Lowest level of a polyomino of 18 squares with free, attractive and repulsive walls

A B C D E ·
· F G H I J
K L M N O P
Q · · · · ·
R · · · · ·

In the union of these 18 unit squares, a particle has the energy ∫|∇ψ|² + ∮αψ², so that ∂ψ/∂n + αψ = 0 on the boundary. Here α = 5 along the left of KQR, the top of K and the bottom of LMNOP; α = −0.5 along the left of A, the bottom of A and the left of F; and α = 0 (free, or Neumann) on every other wall. Bound the lowest eigenvalue λ, in the continuum, and decide its sign. Where is the coarse lower bound's slack?

Bounds are rounded outwards (lower ones down, upper ones up). Gaps come from the printed numbers.

A constant ψ gives λ ≤ (5×9 − 0.5×3)/18 = 29/12. Along a straight run of squares, the energy per unit probability is at least the lowest level of an interval with the same length and end coefficients.

direction | runs | length | α at the ends | level ≥
along x | ABCDE, FGHIJ | 5 | −0.5, 0 | −0.257
along x | KLMNOP | 6 | 0, 5 | 0.064
along x | Q, R | 1 | 0, 5 | 1.726
along y | A | 1 | −0.5, 0 | −0.596
along y | BFL, CGM, DHN, EIO, KQR | 3 | 0, 5 | 0.241
along y | JP | 2 | 0, 5 | 0.510

No square's two runs are cheaper than A's, so slicing gives λ ≥ −0.853.

From above, try a piecewise bilinear ψ with these corner values:

13  7  3  1  0  0  ·
17  7  2  1  0  0  0
 0  1  1  1  0  0  0
 0  0  0  0  0  0  0
 0  0  ·  ·  ·  ·  ·
 0  0  ·  ·  ·  ·  ·

Summed over A to R, ∫|∇ψ|² = (424 + 124 + 16 + 6 + 0 + 136 + 4 + 6 + 0 + 0 + 4 + 6 + 6 + 4 + 0 + 0 + 0 + 0)/6 = 368/3 and ∫ψ² = (4564 + 874 + 118 + 12 + 0 + 334 + 58 + 12 + 0 + 0 + 4 + 12 + 12 + 4 + 0 + 0 + 0 + 0)/36 = 1501/9. The integral of ψ² is 1193/3 where α = −0.5 and 1/3 where α = 5. So λ ≤ −1341/3002 ≤ −0.4467.

Hersch's method gives each shared edge its own number p, and adds p∫ψ² over that edge to the energy on one side and −p∫ψ² on the other, which changes nothing in total. Each square then separates into intervals with these Robin coefficients at their ends (α at walls), and λ is at least the lowest square's level. The table gives each interval's two coefficients and its ground state, with rounded constants and coordinates measured within the square, and adds up the exact levels, each rounded down.

square | x ends: ground state | y ends: ground state | level ≥
A | (−0.5, 1.08): sin(0.183(1−x) + 0.17) | (−0.5, 0): cosh(0.772(1−y)) | 0.033 − 0.596 = −0.563
B | (−1.08, 0.95): cosh(1.10(1−x) + 1.3) | (0.84, 0): cos(0.806(1−y)) | −1.205 + 0.649 = −0.556
C | (−0.95, 0.89): cosh(0.961(1−x) + 1.6) | (0.43, 0): cos(0.612(1−y)) | −0.923 + 0.374 = −0.549
D | (−0.89, 0.73): cosh(0.923(1−x) + 1.1) | (0.33, 0): cos(0.545(1−y)) | −0.853 + 0.296 = −0.557
E | (−0.73, 0): cosh(0.973(1−x)) | (0.45, 0): cos(0.624(1−y)) | −0.948 + 0.389 = −0.559
F | (−0.5, 0.81): sinh(0.294(1−x) + 0.38) | (1.64, −0.84): sinh(0.677y + 0.44) | −0.087 − 0.459 = −0.546
G | (−0.81, 0.84): sinh(0.803(1−x) + 1.9) | (0.95, −0.43): sin(0.308y + 0.31) | −0.645 + 0.094 = −0.551
H | (−0.84, 0.75): cosh(0.861(1−x) + 1.3) | (0.81, −0.33): sin(0.428y + 0.49) | −0.742 + 0.183 = −0.559
I | (−0.75, 0.84): sinh(0.724(1−x) + 1.3) | (0.76, −0.45): sinh(0.170y + 0.23) | −0.525 − 0.030 = −0.555
J | (−0.84, 0): cosh(1.07(1−x)) | (0.73, 0): cos(0.763(1−y)) | −1.137 + 0.582 = −0.555
K | (5, −2.05): sinh(2.02x + 0.43) | (1.5, 5): sin(1.88(1−y) + 0.36) | −4.079 + 3.546 = −0.533
L | (2.05, 0.59): cos(1.38x − 0.98) | (5, −1.64): sinh(1.57y + 0.32) | 1.908 − 2.456 = −0.548
M | (−0.59, 0.78): sinh(0.504(1−x) + 0.77) | (5, −0.95): sinh(0.549y + 0.11) | −0.255 − 0.302 = −0.557
N | (−0.78, 0.81): sinh(0.772(1−x) + 1.9) | (5, −0.81): sin(0.241y + 0.048) | −0.597 + 0.058 = −0.539
O | (−0.81, 0.64): cosh(0.853(1−x) + 0.97) | (5, −0.76): sin(0.425y + 0.085) | −0.728 + 0.181 = −0.547
P | (−0.64, 0): cosh(0.896(1−x)) | (5, −0.73): sin(0.503y + 0.10) | −0.803 + 0.253 = −0.550
Q | (5, 0): cos(1.31(1−x)) | (1.37, −1.5): cosh(1.51y + 1.5) | 1.726 − 2.272 = −0.546
R | (5, 0): cos(1.31(1−x)) | (0, −1.37): cosh(1.51y) | 1.726 − 2.282 = −0.556

Hence λ ≥ −0.563, set by A. Subdividing tightens this. Each row below uses the optimal p on its grid for the lower bound, and Rayleigh–Ritz with piecewise biquadratic functions for the upper one. The best trial state's kinetic energy is 0.729. Graded parts grow as 1:3:5:… from both ends.

parts per side | numbers p | functions | lower | upper | gap/kinetic energy | time
1 | 24 | 97 | −0.560 | −0.517 | 5.9% | 7 ms
2 equal | 120 | 337 | −0.544 | −0.524 | 2.7% | 20 ms
4 graded | 528 | 1249 | −0.5330 | −0.5275 | 0.75% | 40 ms
8 graded | 2208 | 4801 | −0.5297 | −0.5282 | 0.21% | 0.2 s
16 graded | 9024 | 18817 | −0.52869 | −0.52831 | 0.052% | 0.8 s

The attraction pulls λ below zero, which the bilinear trial state is the first to prove.

With undivided squares, the best p makes all 18 levels equal, and their Lagrange multipliers act as probabilities. On the best trial state the 18 inequalities have a total slack of −0.52831 − (−0.560) ≈ 0.032. The shares, uncertified, are:

square | multiplier | trial probability | slack
A | 79.4% | 78.6% | 37.1%
B | 13.4% | 13.2% | 31.8%
F | 3.5% | 4.3% | 22.6%
C | 1.8% | 2.0% | <0.1%
G | 0.8% | 0.9% | 0.3%
L | 0.3% | 0.2% | 2.6%
K | <0.1% | <0.1% | 5.4%
the other eleven together | 0.8% | 0.8% | 0.2%